Two-electron density-matrix bounds for isoxazole (C₃H₃NO), (8e, 8o)

The model geometry is planar Cs, with these bond lengths in Å: C1–C2 1.41; C1–C3 1.36; C2–N 1.30; N–O 1.35; C3–O 1.33; C1–H1 1.07; C2–H2 1.07; C3–H3 1.07. Angles: C3–C1–C2 103°, N–C2–C1 111°, H1–C1–C2 128°, H2–C2–C1 129°, H3–C3–C1 133°. H is the Coulomb Hamiltonian of 8 electrons in the 8 natural orbitals of a ¹A′ CASSCF/cc-pVDZ solution, with 14 inner orbitals (13 a′, 1 a″) kept full. This finite model is defined by its integrals in double precision, and its lower bounds say nothing about the continuum.

Orbitals (Cs labels; main atomic weights):
1 (a′): σ(C1–C2, C2–N); C1 2p 29%, C2 2s 23%, C2 2p 23%
2 (a′): σ(C2–N); N 2p 40%, C2 2p 40%
3 (a″): π(C–C, C–N); C1 2p 39%, C2 2p 36%
4 (a″): π(C2–N, C1–C3); N 2p 43%, C3 2p 28%
5 (a″): π*(C–N, N–O, C–O, C–C); N 2p 31%, C3 2p 30%, C2 2p 20%
6 (a″): π*(C–C, C–N); C1 2p 39%, C2 2p 31%
7 (a′): σ*(C2–N); C2 2s 31%, N 2p 25%, C2 2p 22%
8 (a′): σ*(C1–C2); C2 2p 40%, C1 2p 26%, C1 2s 16%

The determinant Φ with occupations |22220000⟩ lies at −244.6047 hartree. E is H's lowest singlet eigenvalue, in millihartree (mEh) from there, and −E will be called the correlation energy. How closely does each positivity condition bound E, and what does it forbid?

Energy bounds are rounded outwards (lower ones down, upper ones up). The gaps and percentages that follow come from the printed numbers, and are rounded down where marked ≥.

⟨H⟩ is linear in the one- and two-electron density matrices (the moments), so its minimum under conditions that every state obeys is a lower bound, here certified in interval arithmetic. The minimizing moments are called the optimum. With annihilators a, occupations n = a†a and their total N, ⟨B†B⟩ ≥ 0 for any linear combination B of monomials aa (D), a†a† (Q) or a†a (G). For aaa (T1) or a†aa (T2), the three-electron terms cancel in ⟨B†B + BB†⟩ ≥ 0. The moments are spin-invariant, and obey the sum rules ⟨X(N − 8)⟩ = ⟨XS_z⟩ = 0 for X = 1 or a†a. So the 8 electrons form 10 singlet and 18 triplet pairs, as do the 8 holes. The 580 distinct moments fill blocks of these sizes.
operators | A′ | A″
D, Q, spin 0 | 20 | 16
D, Q, spin 1 | 12 | 16
G, spin 0 | 32 | 32
G, spin 1 | 32 | 32
T1, spin 1/2 | 84 | 84
T1, spin 3/2 | 28 | 28
T2, spin 1/2 | 256 | 256
T2, spin 3/2 | 112 | 112

H couples Φ by V = 102 mEh to a function with occupations |22202000⟩ that lies Δ = 626 above it, so those two alone reach about Δ/2 − √(V² + Δ²/4) = −16. Full CI (900 ¹A′ functions) gives a state Ψ with the leading weights |22220000⟩ 0.914, |22202000⟩ 0.023, |22111100⟩ 0.022, |22020200⟩ 0.0060, |22200200⟩ 0.0031, |22022000⟩ 0.0031 and occupations 1.985, 1.978, 1.947, 1.914, 0.086, 0.053, 0.021, 0.016. Ψ proves E ≤ −110.978 and is numerically exact, so a lower bound's gap to that is its own slack. Among cheaper upper bounds, CISD (81 functions) gives −104.5, CISDT (289 functions) gives −105.2 and CISDTQ (611 functions) gives −110.855.

In the ladder, Pauli caps each spin orbital at one electron. An eigenvalue is the least value of a condition's mean square over B with coefficients of norm 1, and the last column has those below −10⁻⁵ of the next two conditions, at each optimum.
conditions | E ≥ | gap | gap over −E | seconds | eigenvalues
D | −4692 | 4581.022 | 4128% | 0.4 | Q −3.0, G −12
D+Pauli | −3578 | 3467.022 | 3124% | 0.4 | Q −1.0, G −6.0
DQ | −652 | 541.022 | 488% | 0.4 | G −1.6, T1 −0.45
DG | −128.78 | 17.802 | 16% | 0.6 | Q −0.033, T1 −0.033
DQG | −126.05 | 15.072 | 14% | 0.8 | T1 −0.0087, T2 −0.014
DQG+T1 | −115.34 | 4.362 | 3.9% | 1.1 | T2 −0.0031
DQG+T2 | −111.530 | 0.552 | 0.50% | 5.8 | T1 −0.00004
DQG+T1+T2 | −111.527 | 0.549 | 0.49% | 9.2 | –

D alone lets orbital 2 [σ(C2–N)] hold 3.79 electrons, and Pauli closes 24% of the D gap.

The D+Pauli optimum violates Q, for example on orbital 2 [σ(C2–N)]. For B = a†₂↑a†₂↓, B†B = (1−n₂↑)(1−n₂↓) = 1 − n₂↑ − n₂↓ + n₂↑n₂↓ has the mean 0.004 in Ψ, but −0.980 in that optimum. In all, Q closes 84% of the D+Pauli gap. Imposing this inequality alone gives E ≥ −3480, or 3.3% of the gain from Q.

The DQ optimum violates G, for example on orbitals 3 [π(C–C, C–N)], 5 [π*(C–N, N–O, C–O, C–C)] and 8 [σ*(C1–C2)]. Take B₁ = a†₃↑a₈↓ and B₂ = a†₅↑a₈↓.
rounded mean of | Ψ | DQ
B₁†B₁ = (1−n₃↑)n₈↓ = n₈↓ − n₃↑n₈↓ | 0.002 | 0.062
B₂†B₂ = (1−n₅↑)n₈↓ = n₈↓ − n₅↑n₈↓ | 0.007 | −0.021
B₁†B₂ = −n₈↓a†₅↑a₃↑ | 0.000 | −0.164
The last column's −0.021 for B₂ is already impossible, and the cross term makes it worse. For B = B₁ + B₂, ⟨B†B⟩ = 0.062 − 0.021 − 2×0.164 = −0.287, against 0.009 in Ψ. In all, G closes 97% of the DQ gap. Imposing this 2×2 block alone gains next to nothing. All of G on these 3 orbitals gives E ≥ −648, or 0.8% of the gain from G.

The DG optimum violates Q, for example on orbitals 1 [σ(C1–C2, C2–N)], 4 [π(C2–N, C1–C3)] and 5 [π*(C–N, N–O, C–O, C–C)]. Take B₁ = a†₅↑a†₅↓, B₂ = a†₄↑a†₄↓ and B₃ = a†₁↑a†₁↓.
rounded mean of | Ψ | DG
B₁†B₁ = (1−n₅↑)(1−n₅↓) = 1 − n₅↑ − n₅↓ + n₅↑n₅↓ | 0.942 | 0.945
B₂†B₂ = (1−n₄↑)(1−n₄↓) = 1 − n₄↑ − n₄↓ + n₄↑n₄↓ | 0.028 | 0.031
B₃†B₃ = (1−n₁↑)(1−n₁↓) = 1 − n₁↑ − n₁↓ + n₁↑n₁↓ | 0.003 | 0.003
B₁†B₂ = a₅↓a₅↑a†₄↑a†₄↓ = a†₄↑a†₄↓a₅↓a₅↑ | −0.150 | −0.165
B₁†B₃ = a₅↓a₅↑a†₁↑a†₁↓ = a†₁↑a†₁↓a₅↓a₅↑ | −0.008 | −0.047
B₂†B₃ = a₄↓a₄↑a†₁↑a†₁↓ = a†₁↑a†₁↓a₄↓a₄↑ | 0.002 | −0.004
For B = B₁ + 4B₂ + 4B₃, the last column gives ⟨B†B⟩ = 0.945 + 16×0.031 + 16×0.003 − 8×0.165 − 8×0.047 − 32×0.004 = −0.335, against 0.238 in Ψ. In all, Q closes 15% of the DG gap. Imposing this 3×3 block alone gives E ≥ −128.71, or 2.6% of the gain from Q. All of Q on these 3 orbitals gives E ≥ −128.71, or 2.6% of that gain.

The DQG optimum violates T1, for example on orbitals 3 [π(C–C, C–N)], 4 [π(C2–N, C1–C3)], 5 [π*(C–N, N–O, C–O, C–C)] and 6 [π*(C–C, C–N)]. Take B₁ = a₅↓a₅↑a₃↑ and B₂ = a₆↑a₅↓a₄↑ (braces are anticommutators).
rounded mean of | Ψ | DQG
{B₁†, B₁} = n₃↑n₅↑n₅↓ + (1−n₃↑)(1−n₅↑)(1−n₅↓) = 1 − n₃↑ − n₅↑ − n₅↓ + n₃↑n₅↑ + n₃↑n₅↓ + n₅↑n₅↓ | 0.0334 | 0.0343
{B₂†, B₂} = n₄↑n₅↓n₆↑ + (1−n₄↑)(1−n₅↓)(1−n₆↑) | 0.0072 | 0.0011
{B₁†, B₂} = −[n₅↓ + (1−n₅↓)]a†₃↑a†₅↑a₆↑a₄↑ = −a†₃↑a†₅↑a₆↑a₄↑ | 0.0123 | 0.0106
In the last column the cross term's size exceeds the Cauchy–Schwarz limit √(0.0343×0.0011) = 0.0061. For B = B₁ − 3B₂, ⟨B†B + BB†⟩ = 0.0343 + 9×0.0011 − 6×0.0106 = −0.0194, against 0.0244 in Ψ. In all, T1 closes 71% of the DQG gap. Imposing this 2×2 block alone gives E ≥ −125.96, or 0.8% of the gain from T1. All of T1 on these 4 orbitals gives E ≥ −123.78, or 21% of that gain.

The DQG optimum violates T2, for example on orbitals 3 [π(C–C, C–N)], 4 [π(C2–N, C1–C3)], 5 [π*(C–N, N–O, C–O, C–C)] and 6 [π*(C–C, C–N)]. Take B₁ = a†₅↓a₆↑a₄↑ and B₂ = a†₅↓a₅↑a₃↑.
rounded mean of | Ψ | DQG
{B₁†, B₁} = n₄↑(1−n₅↓)n₆↑ + (1−n₄↑)n₅↓(1−n₆↑) = n₅↓ − n₄↑n₅↓ + n₄↑n₆↑ − n₅↓n₆↑ | 0.0336 | 0.0340
{B₂†, B₂} = n₃↑n₅↑(1−n₅↓) + (1−n₃↑)(1−n₅↑)n₅↓ | 0.0076 | 0.0010
{B₁†, B₂} = [(1−n₅↓) + n₅↓]a†₄↑a†₆↑a₅↑a₃↑ = a†₄↑a†₆↑a₅↑a₃↑ | −0.0123 | −0.0106
In the last column the cross term's size exceeds the Cauchy–Schwarz limit √(0.0340×0.0010) = 0.0058. For B = B₁ + 3B₂, ⟨B†B + BB†⟩ = 0.0340 + 9×0.0010 − 6×0.0106 = −0.0206, against 0.0282 in Ψ. In all, T2 closes 96% of the DQG gap. Imposing this 2×2 block alone gives E ≥ −125.98, or 0.5% of the gain from T2. All of T2 on these 4 orbitals gives E ≥ −123.52, or 17% of that gain.

T2 closes 87% of the DQG+T1 gap. Its eigenvalue −0.0031 at that optimum belongs to B = 0.39 a†₅↓a₆↓a₄↑ + 0.33 a†₅↑a₆↑a₄↑ − 0.23 a†₃↓a₄↓a₄↑ + 0.20 a†₃↓a₄↓a₃↑ − 0.19 a†₆↓a₆↑a₃↓ + …

The optima's moments, here and above, are uncertified. In this selection, n with no arrow counts both spins, and S is an orbital's spin.
rounded mean of | Ψ | DQG+T1+T2 | DQG+T1 | DQG | DQ
n₁ | 1.985 | 1.985 | 1.983 | 1.979 | 1.556
n₂ | 1.978 | 1.977 | 1.974 | 1.976 | 1.557
n₃ | 1.947 | 1.946 | 1.944 | 1.939 | 1.489
n₄ | 1.914 | 1.913 | 1.911 | 1.905 | 1.187
n₅ | 0.086 | 0.086 | 0.091 | 0.095 | 0.794
n₆ | 0.053 | 0.054 | 0.057 | 0.061 | 0.531
n₇ | 0.021 | 0.022 | 0.022 | 0.024 | 0.441
n₈ | 0.016 | 0.016 | 0.017 | 0.022 | 0.446
a†₅↑a†₅↓a₄↓a₄↑ | −0.150 | −0.150 | −0.154 | −0.167 | −0.029
a†₆↑a†₆↓a₃↓a₃↑ | −0.080 | −0.080 | −0.082 | −0.087 | −0.094
a†₆↑a†₆↓a₄↓a₄↑ | −0.056 | −0.057 | −0.059 | −0.071 | −0.060
S₃·S₄ | −0.014 | −0.014 | −0.012 | −0.008 | 0.037
S₅·S₆ | −0.013 | −0.013 | −0.011 | −0.007 | 0.075

So −111.527 ≤ E ≤ −110.978. CISD provably holds at least 104.5/126.05 ≥ 82.9% of the correlation energy by DQG, and 104.5/111.527 ≥ 93.6% by DQG+T1+T2.